A one-dimensional cluster A₂B₂ with contact forces

The real line holds two bosons A of mass 5 and two bosons B of mass 2. H = Σpᵢ²/2mᵢ + Σgᵢⱼδ(xᵢ − xⱼ) over six pairs (ħ = 1), where g(AA) = −1, g(AB) = −1 and g(BB) = −2. Is A₂B₂ stable, and where is the bottom E of its spectrum?

Decimal bounds, including those on the margin of stability, are rounded outwards (lower ones down, upper ones up). Percentages come from the printed bounds.

A pair of reduced mass μ has the cusp exp(−κ|x|), with κ = −μg: κ(AA) = 1 × 5/2 = 5/2, κ(AB) = 1 × 10/7 = 10/7 and κ(BB) = 2 × 1 = 2. So A₂ is bound at −½ × 5/2 × 1 = −5/4, AB is bound at −½ × 10/7 × 1 = −5/7 and B₂ is bound at −½ × 2 × 2 = −2.

Hall–Post: the internal kinetic energy is the sum of the pairs' relative ones with weights (mᵢ + mⱼ)/14, and each weight divides that pair's energy. That gives E ≥ −(5/4)/(5/7) − 4 × (5/7)/(1/2) − 2/(2/7) = −405/28 ≥ −14.4643.

Barta: E is at least the least Hψ/ψ of any positive ψ. The product ψ of the six cusps cancels every δ, and decays in each gap at the rate a = Σκ of the pairs spanning it. With vᵢ = −∂ᵢ ln ψ/mᵢ, the four orderings up to reflection have
ordering | a | v | Hψ/ψ = −Σ½mv² | probability
AABB | 75/14, 40/7, 34/7 | −15/14, −1/14, 3/7, 17/7 | −1125/392 − 5/392 − 9/49 − 289/49 = −251/28 | 0.3911
ABAB | 75/14, 103/14, 34/7 | −15/14, −1, 1/2, 17/7 | −1125/392 − 1 − 5/8 − 289/49 = −291/28 | 0.3037
ABBA | 75/14, 103/14, 75/14 | −15/14, −1, 1, 15/14 | −1125/392 − 1 − 1 − 1125/392 = −1517/196 | 0.1377
BAAB | 34/7, 103/14, 34/7 | −17/7, −1/2, 1/2, 17/7 | −289/49 − 5/8 − 5/8 − 289/49 = −2557/196 | 0.1675
The least value, in BAAB, proves E ≥ −2557/196 ≥ −13.0460. The probabilities go as 1/Πa, halved for ABBA and BAAB with no separate mirror image, and averaging with their unrounded values gives E ≤ −9.9132.

The v need not be a gradient. Squaring ∂ᵢ + mᵢvᵢ proves E ≥ −max Σ½mv² whenever the separation speeds of two neighbours, before and after their exchange, add up to at least −2g: 2 for AA, 2 for AB and 4 for BB. The optimum rounds to this, with v reversed and negated in mirror images.
ordering | v | Σ½mv²
AABB | −1.12, −0.12, 0.56, 2.56 | 10.0392
ABAB | −1.17, −0.76, 0.56, 2.29 | 10.02795
ABBA | −1.27, −1, 1, 1.27 | 10.0645
BAAB | −2.09, −0.5, 0.5, 2.09 | 9.9862
In AABB, for instance, AA has 2 × 1 = 2, AB has 0.68 + 1.32 = 2 with ABAB and BB has 2 × 2 = 4. Hence E ≥ −10.0645.

For an upper bound, let the rate in a gap depend freely on the two groups that it separates: a = 5.7 for A–AB₂, 4.7 for B–A₂B, 6 for A₂–B₂ and 7.4 for AB–AB.
ordering | probability, rounded to sum to 1 | v | Σ½mv² | contacts Σga
AABB | 0.3792 | −1.14, −0.06, 0.65, 2.35 | 9.203 | −5.7 − 6 − 9.4 = −21.1
ABAB | 0.3075 | −1.14, −0.85, 0.54, 2.35 | 10.22 | −5.7 − 7.4 − 4.7 = −17.8
ABBA | 0.1268 | −1.14, −0.85, 0.85, 1.14 | 7.943 | −5.7 − 14.8 − 5.7 = −26.2
BAAB | 0.1865 | −2.35, −0.54, 0.54, 2.35 | 12.50 | −4.7 − 7.4 − 4.7 = −16.8
The unrounded entries give E ≤ −9.9577, and sums of 3, 8 and 24 such functions, with identical particles told apart and then symmetrized, give −9.9722, −9.9842 and −9.9880 (1.1 s).

Against E ≤ −9.9880, relative gaps are 45% for Hall–Post, 31% for Barta and 0.39% for the unrounded v, whose bound is −10.0272 (10 ms). Uncertified, the optimum's multipliers (and the trial state) give probability 0.365 (0.372) to AABB, 0.308 (0.306) to ABAB and 0.215 (0.199) to BAAB, the trial state's three likeliest orderings, while ⟨δ⟩ is 3.49 (3.52) for AA, 2.74 (2.73) for AB and 2.80 (2.76) for BB.

The same bound on the fragments gives thresholds of at least −4.5001 for A + AB₂, at least −3.5418 for B + A₂B, −13/4 for A₂ + B₂ and −10/7 for AB + AB. So A₂B₂ is stable, by at least 5.4879, or about 55% of |E|.